Stretching zero-point energy of methyldisulfane

Consider the 6 bonds of methyldisulfane (SMILES CSS), with the dihedral C–S–S–H near 90°, leaving out all other motion: 1 is C–S (1.828 Å, a = 1.63 Å⁻¹); 2 is S–S (2.092 Å, a = 1.63 Å⁻¹); 3 is C–H (1.099 Å, a = 1.95 Å⁻¹); 4 is C–H (1.102 Å, a = 1.93 Å⁻¹); 5 is C–H (1.100 Å, a = 1.95 Å⁻¹); 6 is S–H (1.360 Å, a = 1.79 Å⁻¹). With Δrᵢ a bond's extension and aᵢ its Morse parameter, let xᵢ = aᵢΔrᵢ ∈ ℝ, pᵢ = −i∂/∂xᵢ and yᵢ = 1 − exp(−xᵢ). Wilson's kinetic matrix and B3LYP/def2-SVP force constants, rounded and without couplings under 0.4%, give symmetric matrices g and f. In cm⁻¹, H = p·gp + y·fy, with

p·gp = 5.13p₁² + 2.8p₂² + 68.9(p₃² + p₅²) + 67.5p₄² + 55.3p₆² − 0.61p₁p₂ − 3.2p₁p₃ − 2.4p₁p₄ − 3.3p₁p₅ − 0.46p₂p₆ − 3.5(p₃p₄ + p₄p₅) − 3.7p₃p₅,
y·fy = 28300y₁² + 22300y₂² + 35500y₃² + 35900y₄² + 35300y₅² + 30700y₆² + 2400y₁y₂ + 1000y₁y₃ + 1100(y₁y₄ + y₁y₅) + 250y₂y₅ + 1400y₂y₆.

Bound its lowest eigenvalue E. All claims are about this model, not about experiment.

Bounds, including any figure marked "at least", are rounded outwards (lower ones down, upper ones up); within lower bounds, ε and d·η/2 are rounded up, and the bonds' energies down. The percentages below come from the printed numbers.

Uncoupled, each bond would be a Morse oscillator with energy √(gᵢᵢfᵢᵢ) − gᵢᵢ/4, in all 379.741 + 249.180 + 1546.728 + 1539.804 + 1542.317 + 1289.137 = 6546.907. Since |2gᵢⱼpᵢpⱼ| ≤ ε(gᵢᵢpᵢ² + gⱼⱼpⱼ²) for ε = |gᵢⱼ|/√(gᵢᵢgⱼⱼ), and likewise for f, paying for the cross terms leaves the shares (0.68, 0.9, 0.861, 0.883, 0.859, 0.981) of the gᵢᵢ and (0.9, 0.92, 0.984, 0.982, 0.977, 0.973) of the fᵢᵢ. So E ≥ 297.2 + 226.74 + 1424.7 + 1434.65 + 1413.9 + 1259.42 = 6056.61, and with one quantum in bond 2 the next level is at least 6506.33.

Completing a square with any vector field F(x) gives p·gp ≥ div F − F·g⁻¹F. Take F = N(y − η) for a matrix N with diagonal d, so that div F = Σdᵢ(1 − yᵢ), and put η = f⁻¹d/2. What remains is a quadratic form, and

E ≥ tr N − d·η/2 whenever f − Nᵀg⁻¹N ⪰ 0.

For N = diag(301.9, 239.8, 1487, 1490.8, 1483.3, 1300.8) that matrix has the pivots 10000, 1600, 2770, 2010, 60.8, 7.46, and E ≥ 6303.6 − 61.33. The choice N = √(gf) makes the matrix vanish. Its trace is half the sum of the harmonic frequencies 497.9, 753.5, 2605.7, 3036.3, 3155.3, 3166.0, which before their rounding is at least 6607.302. It has d = (376.95, 248.94, 1563.36, 1556.20, 1558.92, 1302.93) and η = (0.00523, 0.00451, 0.0219, 0.0216, 0.0220, 0.0211), whose unrounded values give d·η/2 ≤ 66.398.

From above, take the product of exp(−bᵢ(1 − mᵢ)xᵢ + bᵢyᵢ), with b = (74.27, 89.24, 22.7, 23.06, 22.63, 23.56) and means ⟨y⟩ = m = (0.0053, 0.00453, 0.022, 0.0216, 0.022, 0.0211). Its energy is 3240.28 (kinetic) + 3240.78 (variances) + 66.52 (m·fm). Ritz's method multiplies it by polynomials in y. Each distance below is to the best opposite bound, 6540.904 or 6540.928, relative to the anharmonic correction 66.398.

method | bound | distance | time
N diagonal | ≥ 6242.27 | 450% | 30 ms
N on bonds that meet (22 entries) | ≥ 6539.5 | 2.2% | 40 ms
N full (36 entries) | ≥ 6540.904 | 0.036% | 30 ms
degree 0 (1 function) | ≤ 6547.6 | 10% | 30 ms
degree 2 (28 functions) | ≤ 6541.06 | 0.23% | 30 ms
degree 4 (210 functions) | ≤ 6540.930 | 0.039% | 50 ms
degree 6 (924 functions) | ≤ 6540.928 | 0.036% | 60 ms

Temple's inequality cannot start, since 6506.33 is 34.6 below the trial energy. So 6540.904 ≤ E ≤ 6540.928 for methyldisulfane, and the uncoupled value is too high by at least 5.9.

Forcing some entries of N to zero, and maximizing its trace again, shows what the 5 kinds of pair with the largest |NᵢⱼNⱼᵢ| are worth; the loss is the fall in the lower bound. Couplings are relative to the geometric mean of the diagonal, and the correlation of the y's is the Ritz state's.

pairs | bonds | in g | in f | correlation | loss
(3,5) | C–H, C–H | −0.027 | 0 | −0.013 | 42
(3,4) | C–H, C–H | −0.026 | 0 | −0.013 | 40
(4,5) | C–H, C–H | −0.026 | 0 | −0.013 | 40
(1,3) | C–S, C–H | −0.085 | 0.016 | −0.041 | 53
(1,5) | C–S, C–H | −0.088 | 0.017 | −0.043 | 54

For other masses, recalculate the full N, and the Ritz value at degree 6 with b and m adapted to the new g. A deuteron on bond 3 makes g₃₃ = 37.12 and 6131.471 ≤ E ≤ 6131.499. A deuteron on bond 4 makes g₄₄ = 36.37 and 6133.708 ≤ E ≤ 6133.734. A deuteron on bond 5 makes g₅₅ = 37.12 and 6132.567 ≤ E ≤ 6132.595. A deuteron on bond 6 makes g₆₆ = 28.52 and 6180.258 ≤ E ≤ 6180.282. In this model deuterium therefore prefers bond 3 (C–H), by at least 1.0 cm⁻¹.

Gaps and ratios use the printed bounds unless stated. Intermediate decimals and uncertified values are each rounded from full precision. The final lower bound is that of the full N, kept to eight decimals.